Anticommutation bounds for Ising bonds with mixed axes in a field on a wheel of 12 with spokes to alternate sites

With Pauli matrices X, Y, Z on 13 sites, H is the sum of
−3XᵢXⱼ on i–j = 1–12, 1–13, 3–4, 3–13, 5–6, 5–13, 6–7, 7–13, 9–10, 9–13, 10–11, 11–13
−3ZᵢZⱼ on i–j = 1–2, 2–3, 4–5, 7–8, 8–9, 11–12
−Zᵢ on every site
Bound its lowest eigenvalue E₀.

Bounds, including those on the stars' eigenvalues, are rounded outwards (lower ones down, upper ones up). Percentages come from the printed bounds.

The 31 terms alone give E₀ ≥ −18×3 − 13×1 = −67. If strings P anticommute in pairs, (Σ cP)² = Σ c². Split H into such groups, and add up their minima:
  −3X₁X₁₂ − Z₁₂ ≥ −√10
  −3X₁X₁₃ − 3Z₁Z₂ ≥ −√18
  −3X₃X₄ − Z₄ ≥ −√10
  −3X₃X₁₃ − 3Z₂Z₃ ≥ −√18
  −3X₅X₆ − Z₆ ≥ −√10
  −3X₅X₁₃ − 3Z₄Z₅ ≥ −√18
  −3X₆X₇ − 3Z₇Z₈ ≥ −√18
  −3X₇X₁₃ − Z₇ ≥ −√10
  −3X₉X₁₀ − 3Z₈Z₉ ≥ −√18
  −3X₉X₁₃ − Z₉ ≥ −√10
  −3X₁₀X₁₁ − Z₁₁ ≥ −√10
  −3X₁₁X₁₃ − 3Z₁₁Z₁₂ ≥ −√18
  the 7 terms left, one by one, ≥ −7
So E₀ ≥ −6×√10 − 6×√18 − 7×1 ≥ −51.430.

Halving some terms between two groups does better:
  −1.5X₁X₁₂ − Z₁ ≥ −√3.25
  −1.5X₁X₁₂ − Z₁₂ ≥ −√3.25
  −3X₁X₁₃ − 3Z₁Z₂ ≥ −√18
  −1.5X₃X₄ − Z₃ ≥ −√3.25
  −1.5X₃X₄ − Z₄ ≥ −√3.25
  −3X₃X₁₃ − 3Z₂Z₃ ≥ −√18
  −3X₅X₆ − 3Z₄Z₅ ≥ −√18
  −1.5X₅X₁₃ − Z₅ ≥ −√3.25
  −1.5X₅X₁₃ − Z₁₃ ≥ −√3.25
  −1.5X₆X₇ − Z₆ ≥ −√3.25
  −1.5X₆X₇ − Z₇ ≥ −√3.25
  −3X₇X₁₃ − 3Z₇Z₈ ≥ −√18
  −3X₉X₁₀ − 1.5Z₈Z₉ ≥ −√11.25
  −1.5X₉X₁₃ − 1.5Z₈Z₉ ≥ −√4.5
  −1.5X₉X₁₃ − Z₉ ≥ −√3.25
  −1.5X₁₀X₁₁ − Z₁₀ ≥ −√3.25
  −1.5X₁₀X₁₁ − Z₁₁ ≥ −√3.25
  −3X₁₁X₁₃ − 3Z₁₁Z₁₂ ≥ −√18
  −Z₂ ≥ −1
  −Z₈ ≥ −1
So E₀ ≥ −11×√3.25 − 5×√18 − √11.25 − √4.5 − 2×1 ≥ −48.520.

Or split H into stars, each with the field on a site and half of each of its bonds. Their lowest eigenvalues are at least −3.906 for {1,3,5,7,9,11}, −4 for {2,8}, −2.916 for {4,12}, −3.163 for {6,10} and −9.056 for {13}, so E₀ ≥ −52.65.

From above, take a stabilizer state with Z₂ = Z₈ = X₁X₁₂ = X₁X₁₃ = X₃X₄ = X₃X₁₃ = X₅X₆ = X₅X₁₃ = X₆X₇ = X₉X₁₀ = X₉X₁₃ = X₁₀X₁₁ = +1. Then X₇X₁₃ = X₅X₆·X₅X₁₃·X₆X₇ = +1 and X₁₁X₁₃ = X₉X₁₀·X₉X₁₃·X₁₀X₁₁ = +1. The other 17 terms average 0, as each anticommutes with one of these (Z₁Z₂ with X₁X₁₂, Z₂Z₃ with X₃X₄, Z₄Z₅ with X₃X₄, Z₇Z₈ with X₆X₇, Z₈Z₉ with X₉X₁₀, Z₁₁Z₁₂ with X₁X₁₂, Z₁ with X₁X₁₂, Z₃ with X₃X₄, …). So E₀ ≤ −12×3 − 2×1 = −38.

A Lanczos vector on 8192 states certifies E₀ ≤ −45.34621. Relative to that upper bound, the groups are 7.0% off, the stars 16% and the stabilizer state 16%. A moment bound minimizes ⟨H⟩ requiring only ⟨O†O⟩ ≥ 0, for O in the span of 1 and:
  the 39 single Paulis (111 moments after symmetry): E₀ ≥ −55.795, 23% off
  the 31 terms, knowing only which anticommute (Lovász): E₀ ≥ −48.231, 6.4% off
  the terms, with their true products (225 moments): E₀ ≥ −47.701, 5.2% off
  + all strings on a site or bond (1344 moments, 1 s): E₀ ≥ −45.384, 0.083% off
  + products of touching terms (1875 moments, 3 s): E₀ ≥ −45.372, 0.057% off

Uncertified means of each type of term:
term | Lovász | last relaxation | a ground state
XX | 0.779 | 0.788 | 0.790
ZZ | 0.627 | 0.550 | 0.548
Z | 0.685 | 0.546 | 0.542